¹⁸⁶Pb in the i13/2–p3/2–f5/2–p1/2 shell model with a surface delta force

¹⁸⁶Pb is modelled as four neutrons outside an inert ¹⁸²Pb core, in the finite basis of the orbits 0i13/2, 2p3/2, 1f5/2 and 2p1/2 at ε = 0, 0.7, 1 and 1.6 MeV. They interact only through the surface delta force −4πA δ(Ω₁₂), with all radial integrals set to 1 and A = 0.1 MeV. Bound the ground-state energy E, the lowest of 1,004 levels.

Bounds are rounded outwards (lower ones down, upper ones up). Gaps come from the printed numbers, and each set of other percentages is rounded to sum to 100%, counting any unlisted rest.

Some diagonal elements of the interaction V, in MeV:
i13/2–i13/2, J = 0, 2, 4, 6, 8, 10, 12: −0.70, −0.17, −0.09, −0.06, −0.04, −0.03, −0.02
i13/2–p3/2, J = 5…8: −0.18, 0, −0.06, 0
i13/2–f5/2, J = 4…9: 0, −0.03, 0, −0.06, 0, −0.16
p3/2–p3/2, J = 0, 2: −0.20, −0.04
p3/2–f5/2, J = 1…4: 0, −0.03, 0, −0.11
f5/2–f5/2, J = 0, 2, 4: −0.30, −0.07, −0.03
Between J = 0 pairs in i13/2, p3/2, f5/2, p1/2, V ≈ [−0.70, −0.37, −0.46, −0.26; −0.37, −0.20, −0.24, −0.14; −0.46, −0.24, −0.30, −0.17; −0.26, −0.14, −0.17, −0.10].

Average over all determinants of (i13/2)⁴. Pair counts times means of the unrounded V are 6·(−0.054) for i13/2–i13/2. With Σε = 0, this centroid gives E ≤ −0.32.

H is the sum over 6 pairs of V + (ε₁ + ε₂)/3, whose lowest eigenvalues are at least −1.075 (J = 0⁺), −0.267 (J = 2⁺), −0.118 (J = 4⁺) and −0.061 (J = 6⁺). So E ≥ 6·(−1.075) ≥ −6.45. By Yang's bound one pair state holds at most 4·24/(2·26) = 24/13 pairs, so filling the multiplets gives E ≥ (24/13)·(−1.075) + (54/13)·(−0.267) ≥ −3.10.

Minimizing ⟨H⟩ over two-body density matrices that obey necessary conditions gives a lower bound. Coupled to good angular momentum, the matrix has 67 entries. D, Q and G require ⟨O†O⟩ ≥ 0 for O = aa, a†a† and a†a, and T1 and T2 require ⟨O†O + OO†⟩ ≥ 0 for a†a†a† and a†a†a, in blocks labelled by the rank and parity of O. Where a row's optimum clearly violates a block not yet imposed, one is named.
conditions | blocks, largest size | E ≥ | gap | violated eigenvalue | time
D | 15, 6 | −6.4488 | 325% | G(1⁺): −0.43 | 20 ms
DQ | 30, 6 | −6.4488 | 325% | G(1⁺): −0.43 | 40 ms
DG | 35, 9 | −1.7713 | 0.57% | T2(15/2⁺): −0.0026 | 80 ms
DQG | 50, 9 | −1.7713 | 0.57% | T2(15/2⁺): −0.0026 | 0.1 s
+T1 | 80, 16 | −1.7713 | 0.57% | T2(15/2⁺): −0.0026 | 0.2 s
+T2 | 115, 50 | −1.7657 | 0.18% | – | 1 s
From above, Hartree–Fock (0.1 s) gives −0.6084, seniority 0 (9 states, 7 ms) gives −1.7618 and diagonalization in the better parity sector (534 states, 20 ms) gives −1.7631. So −1.7657 ≤ E ≤ −1.7631 MeV, with the lower bound from the +T2 row, whose own certificate isn't printed. Gaps to that upper bound are shares of 1.4431 MeV, the trial state's gain below the centroid.

Of DQG's 20 G blocks, these matter most. Listed, from unrounded values, are the lowest eigenvalue at the DQ optimum, the MeV lost if the block is dropped, its squares' value in the trial state, and the main transitions in its leading square.
block | eigenvalue | loss | value | transitions
(9⁺) | −0.43 | 0.046 | <0.001 | 100% i13/2→i13/2
(1⁺) | −0.43 | 0.032 | <0.001 | 37% f5/2→f5/2, 19% f5/2→p3/2, 11% p3/2→f5/2
(3⁺) | −0.43 | 0.014 | <0.001 | 30% p1/2→f5/2, 29% f5/2→f5/2, 15% f5/2→p1/2

The orbits' occupations (uncertified), and the number of pairs in the fullest J = 0 state, with I the total spin:
optimum | i13/2 | p3/2 | f5/2 | p1/2 | pairs | ⟨I²⟩
DQ | 2.99 | 0.42 | 0.49 | 0.11 | 6.00 | −303.3
DQG | 3.66 | 0.16 | 0.15 | 0.03 | 1.75 | 0.0
+T1 | 3.66 | 0.16 | 0.15 | 0.03 | 1.75 | 0.0
+T2 | 3.67 | 0.16 | 0.15 | 0.02 | 1.75 | 0.1
Hartree–Fock | 4.00 | 0 | 0 | 0 | 0.29 | 24.0
seniority 0 | 3.66 | 0.16 | 0.15 | 0.02 | 1.76 | 0
diagonalization | 3.66 | 0.16 | 0.15 | 0.02 | 1.76 | 0

With ⟨H⟩ ≤ −1.76 added, the last rung proves that the lowest state has, on average, 3.58 to 3.75 nucleons in i13/2, 0.10 to 0.23 in p3/2, 0.10 to 0.21 in f5/2 and 0.01 to 0.05 in p1/2. So i13/2 holds at least 0.25 fewer than the 4 of simple filling.